Bounds on the magnetization curve of the mixed-spin (1, 1/2) Heisenberg antiferromagnet on a bond-depleted triangular lattice, J = (1, 1, 1)

Spins 1 (A sites) and 1/2 (B sites) sit on an infinite triangular lattice with 1/4 of its bonds removed. Its 2D cell has four sites (A1, A2, B1, B2), and B1(0,−1) is B1 shifted by (0,−1) cells. Each cell's nine bonds form three symmetry classes:
class 1, J₁ = 1: A1–A2 (making dimers)
class 2, J₂ = 1: A1–B1, A1–B2, A2–B1, A2–B2 (making squares)
class 3, J₃ = 1: A1–B1(0,−1), A1–B2(−1,1), A2–B1(1,−1), A2–B2(0,1) (making squares)
H = Σ J Sᵢ·Sⱼ − h Σ Sᶻᵢ counts each bond once, with ħ = 1. Bound the ground-state energy per site e at every h ≥ 0, and the field h* at which all spins become polarized.

Decimal bounds and ranges are rounded outwards (lower ends down, upper ends up). Gaps come from the rounded bounds.

Let c₁, c₂, c₃ be the mean of ⟨S·S⟩ over each class, and m that of ⟨Sᶻ⟩, which by site letter is m = (1/2)m(A) + (1/2)m(B). Then e = (1/4)c₁ + c₂ + c₃ − hm. A piece with total spin T has Tᶻ ≤ T, so any rising line under its levels, plotted against T, is an operator inequality in Tᶻ. Averaged over the piece's symmetry copies, it holds for these means in any state. S₁, S₂, … are a piece's spins as listed, and a sum of spins shares its letter with its quantum number.

The bond A1–A2 has levels −2, −1, 1 at T = 0, 1, 2, so c₁ ≥ max[−2, 2m(A) − 2, 4m(A) − 3].
The bond B1–A1 has levels −1, 1/2 at T = 1/2, 3/2, so c₂ ≥ max[−1, (3/2)m(A) + (3/2)m(B) − 7/4].
The bond B1(0,−1)–A1 likewise gives c₃ ≥ max[−1, (3/2)m(A) + (3/2)m(B) − 7/4].
(a) On the 5-site piece {A1, B1(0,−1), A2, B1, B2}, K = S₄+S₅, L = S₃+K, M = S₂+L and T = S₁+M give 2S₁·M + 3S₃·K = T(T+1) − M(M+1) + (3/2)L(L+1) − (3/2)K(K+1) − 5. Its lowest level for each T is −8, −5, 0, 8 at T = 1/2, 3/2, 5/2, 7/2, and Tᶻ averages to 2m(A) + 3m(B). So
  2c₁ + 10c₂ + 2c₃ ≥ max[−8, 6m(A) + 9m(B) − 19/2, 10m(A) + 15m(B) − 25/2, 16m(A) + 24m(B) − 20].
(b) On the square {B1(0,−1), B2(−1,1), A1, A2(−1,0)} (opposite corners first), K = S₁+S₂, L = S₃+S₄ and T = K+L give K·L = (1/2)T(T+1) − (1/2)L(L+1) − (1/2)K(K+1). Its lowest level for each T is −2, −3, −1, 2 at T = 0, 1, 2, 3, and Tᶻ averages to 2m(A) + 2m(B). So
  4c₃ ≥ max[−3, 4m(A) + 4m(B) − 5, 6m(A) + 6m(B) − 7].
(c) On the triangle {B1, A1, A2}, T = S₁+S₂+S₃ gives S₁·S₂ + S₁·S₃ + S₂·S₃ = (1/2)T(T+1) − 19/8. Its lowest level for each T is −2, −1/2, 2 at T = 1/2, 3/2, 5/2, and Tᶻ averages to 2m(A) + m(B). So
  c₁ + 2c₂ ≥ max[−2, 3m(A) + (3/2)m(B) − 11/4, 5m(A) + (5/2)m(B) − 17/4].
(d) On the 5-site piece {B1, A1(0,1), A2(−1,1), A1, A2}, K = S₄+S₅, L = S₂+S₃+K and T = S₁+L give 2S₁·L + S₄·S₅ = T(T+1) − L(L+1) + (1/2)K(K+1) − 11/4. Its lowest level for each T is −4, −5, −5, −4, 5 at T = 1/2, 3/2, 5/2, 7/2, 9/2, and Tᶻ averages to 4m(A) + m(B). So
  c₁ + 4c₂ + 4c₃ ≥ max[−5, 4m(A) + m(B) − 15/2, 36m(A) + 9m(B) − 71/2].

Minimizing e under these, with c₁ ≤ 1, c₂ ≤ 1/2, c₃ ≤ 1/2, |m(A)| ≤ 1 and |m(B)| ≤ 1/2, gives a broken line:
h | optimal c₁, c₂, c₃ | optimal m(A), m(B) | e ≥
0 to 3 | 1/7, −47/84, −61/84 | 83/126, −17/126 | −5/4 − (11/42)h
3 to 65/19 | 6/7, −19/28, −17/28 | 6/7, −3/14 | −15/14 − (9/28)h
65/19 to 112/31 | 1, −319/452, −269/452 | 199/226, −51/226 | −475/452 − (37/113)h
112/31 to 117/32 | 1, −109/172, −87/172 | 73/86, −9/86 | −153/172 − (16/43)h
117/32 to 37/8 | 57/62, −73/124, −59/124 | 51/62, −3/62 | −207/248 − (12/31)h
37/8 to 11/2 | 3/4, −1/4, −1/4 | 4/5, 1/5 | −5/16 − (1/2)h
11/2 to 167/26 | 21/32, −7/64, −7/64 | 25/32, 5/16 | −7/128 − (35/64)h
above 167/26 | 1, 1/2, 1/2 | 1, 1/2 | 5/4 − (3/4)h
As e is concave in h, and its slope is at least −3/4, only the corners need proof, each by a positive combination of the inequalities. For example:
  h = 0: e = (1/4)(c₁ + 4c₂ + 4c₃) ≥ −5/4
  h = 117/32: e = (1/64)(2c₂ − 3m(A) − 3m(B)) + (5/64)(2c₁ + 10c₂ + 2c₃ − 6m(A) − 9m(B)) + (27/32)(c₃ − m(A) − m(B)) + (3/64)(2c₁ + 4c₂ − 10m(A) − 5m(B)) ≥ −7/128 − 95/128 − 135/128 − 51/128 = −9/4
  h = 167/26: e = (11/104)(2c₂ − 3m(A) − 3m(B)) + (47/104)(2c₃ − 3m(A) − 3m(B)) + (5/52)(c₁ + 5c₂ + c₃ − 8m(A) − 12m(B)) + (1/13)(2c₁ + 4c₂ − 10m(A) − 5m(B)) ≥ −77/208 − 329/208 − 25/26 − 17/26 = −371/104

Trial states give upper bounds. In the cone state the spins have azimuth 0° at A1, 120° at A2, 240° at B1, 240° at B2, advancing by 120° and 60° per cell along the axes, and one polar angle θ. So e ≤ −(7/8) sin²θ + (5/4) cos²θ − (3/4)h cos θ, which is least at cos θ = (3/17)h, up to 1.
State 1 has B1 and B2 down and the rest up: c₁ = 1, c₂ = −1/2, c₃ = −1/2 and m = 1/4, so e ≤ −3/4 − (1/4)h.
State 2 has all spins up: c₁ = 1, c₂ = 1/2, c₃ = 1/2 and m = 3/4, so e ≤ 5/4 − (3/4)h.

The pieces are added one at a time below. Gaps are relative to 0.875, the size of the trial energy at h = 0. The last column is what the inequalities allow once e is at most the trial energy, before that is rounded.
h | e ≥ from bonds | with (a) | with (b) | with (c) | with (d) | e ≤ | gap | m over its saturated value
0 | −2.500 | −1.700 | −1.500 | −1.459 | −1.250 | −0.875 (cone) | 43% | ≤ 0.51
1 | −2.750 | −1.817 | −1.617 | −1.584 | −1.512 | −1.000 (state 1) | 59% | ≤ 0.60
2 | −3.000 | −2.050 | −1.850 | −1.822 | −1.774 | −1.250 (state 1) | 60% | ≤ 0.70
3 | −3.250 | −2.300 | −2.100 | −2.072 | −2.036 | −1.500 (state 1) | 61% | 0.11 to 0.81
4 | −3.500 | −2.550 | −2.433 | −2.384 | −2.384 | −1.933 (cone) | 52% | 0.22 to 0.90
5 | −3.750 | −2.917 | −2.866 | −2.813 | −2.813 | −2.529 (cone) | 32% | 0.34 to 0.98
6 | −4.000 | −3.393 | −3.393 | −3.336 | −3.336 | −3.250 (state 2) | 9.8% | 0.60 to 1.00

Above h = 167/26 the lower bound equals the polarized state's energy, so h* ≤ 167/26. The cone is lower than that state up to h = 17/3. Small tilts εu, with u = −1, −1, 2, 2 on A1, A2, B1, B2, do better. As Σ(uᵢ − uⱼ)² is 0, 36 and 36 by class, they change a cell's energy by ε²/2 times hΣSᵢuᵢ² − ΣJSᵢSⱼ(uᵢ − uⱼ)² = 6h − 36, which is negative for h < 6. So 6.000 ≤ h* ≤ 6.424.